Extinction rate of a population with infection, pair annihilation and death by isolation

Each site of an infinite chain is empty (0) or holds a particle (1). Strings of adjacent sites change as follows:
1 → 0 at rate 1
10 → 11 and 01 → 11 at rate 2 each
11 → 00 at rate 1.5
010 → 000 at rate 2
Bound the gap α above the empty state: the supremum of the rates at which the mean particle number decays exponentially from every finite start.

Bounds are rounded outwards (lower ones down, upper ones up). The percentage width comes from the printed bounds.

Let [w] count the occurrences of a pattern w, with * for any site, and let a prime denote the expected rate of change. Empty sites can be eliminated, as in [10] = [1] − [11]. Then
[1]′ = [1] − 3[11] − 2[111]
[11]′ = 4[1] − 7.5[11] + 4[1*1] − 7[111]
[1*1]′ = 4[11] − 6[1*1] − 3[111] + 4[1**1] − 1.5[1*11] − 1.5[11*1] − 4[1111]
[111]′ = 4[11] + 4[1*1] − 14[111] + 2[1*11] + 2[11*1] − 7[1111]

Lower bounds. These equations need not close. It is enough to find a combination F, at least a multiple of the particle number, with F′ ≤ −γF in every finite configuration; then α ≥ γ.
- F = [1] has F′ = [1] − 3[11] − 2[111]. On the configurations 1, 11, 101, 111, 1001, 1011, 1101, 1111, −F′/F is −1.00, 0.50, −1.00, 1.67, −1.00, 0, 0, 2.25. In general −F′ + F = 3[11] + 2[111] ≥ 0, which does not show decay.
- F = 20[1] − 11[11] = 9[1] + 11[01] has F′ = −24[1] + 22.5[11] − 44[1*1] + 37[111]. On the configurations 1, 11, 101, 111, 1001, 1011, 1101, 1111, −F′/F is 1.20, 0.88, 2.30, 0.89, 1.20, 1.91, 1.91, 0.90. In general −F′ − 0.87F = 0.135[1] + 6.465[010] + 44[101] + 0.535[111] ≥ 0, so α ≥ 0.87.
- F = 50[1] − 25[11] − 12[1*1] + 9[111] = 22[1] + 16[01] + 12[001] + 3[011] has F′ = −50[1] + 25.5[11] + 8[1*1] − 15[111] − 48[1**1] + 36[1*11] + 36[11*1] − 15[1111]. On the configurations 1, 11, 101, 111, 1001, 1011, 1101, 1111, −F′/F is 1.00, 0.99, 1.05, 1.09, 1.48, 1.14, 1.14, 1.08. In general −F′ − 0.99F = 0.125[1] + 4.255[101] + 0.595[111] + 0.375[0010] + 9[0111] + 48[1001] + 11.625[1011] + 12[1101] ≥ 0, so α ≥ 0.99.

Upper bounds. Ending the process once its particles span more than 3 sites only speeds the decay. The shapes 1, 11, 101, 111 then have the generator G = [[−7,4,0,0], [2,−7.5,0,4], [6,0,−14,4], [3,2,1,−10]]. The vector f = (11, 12, 9, 9) has −Gf = (29, 32, 24, 24) ≤ 2.67f, so α ≤ 2.67. Widths 2, 4, 6, 9, 12 with f optimized give 4.42, 1.93, 1.38, 1.157, 1.107 (the last in 4 s).

An F with F′ ≥ −γF likewise gives α ≤ γ. Linear programs over the patterns up to each length, verified in integers, give:
length | α ≥ | α ≤ | seconds
1 | fails (≈ −1.0) | 4.00 | 0.2
2 | 0.883 | 2.28 | 0.2
3 | 0.999 | 1.57 | 0.2
4 | 1.074 | 1.33 | 0.3
5 | 1.085 | 1.23 | 0.4
6 | 1.088 | 1.166 | 0.8
8 | 1.090 | 1.118 | 19

So 1.090 ≤ α ≤ 1.107, a width of 1.5% of the upper bound. Of the lengths tried, 2 is the first to prove exponential extinction.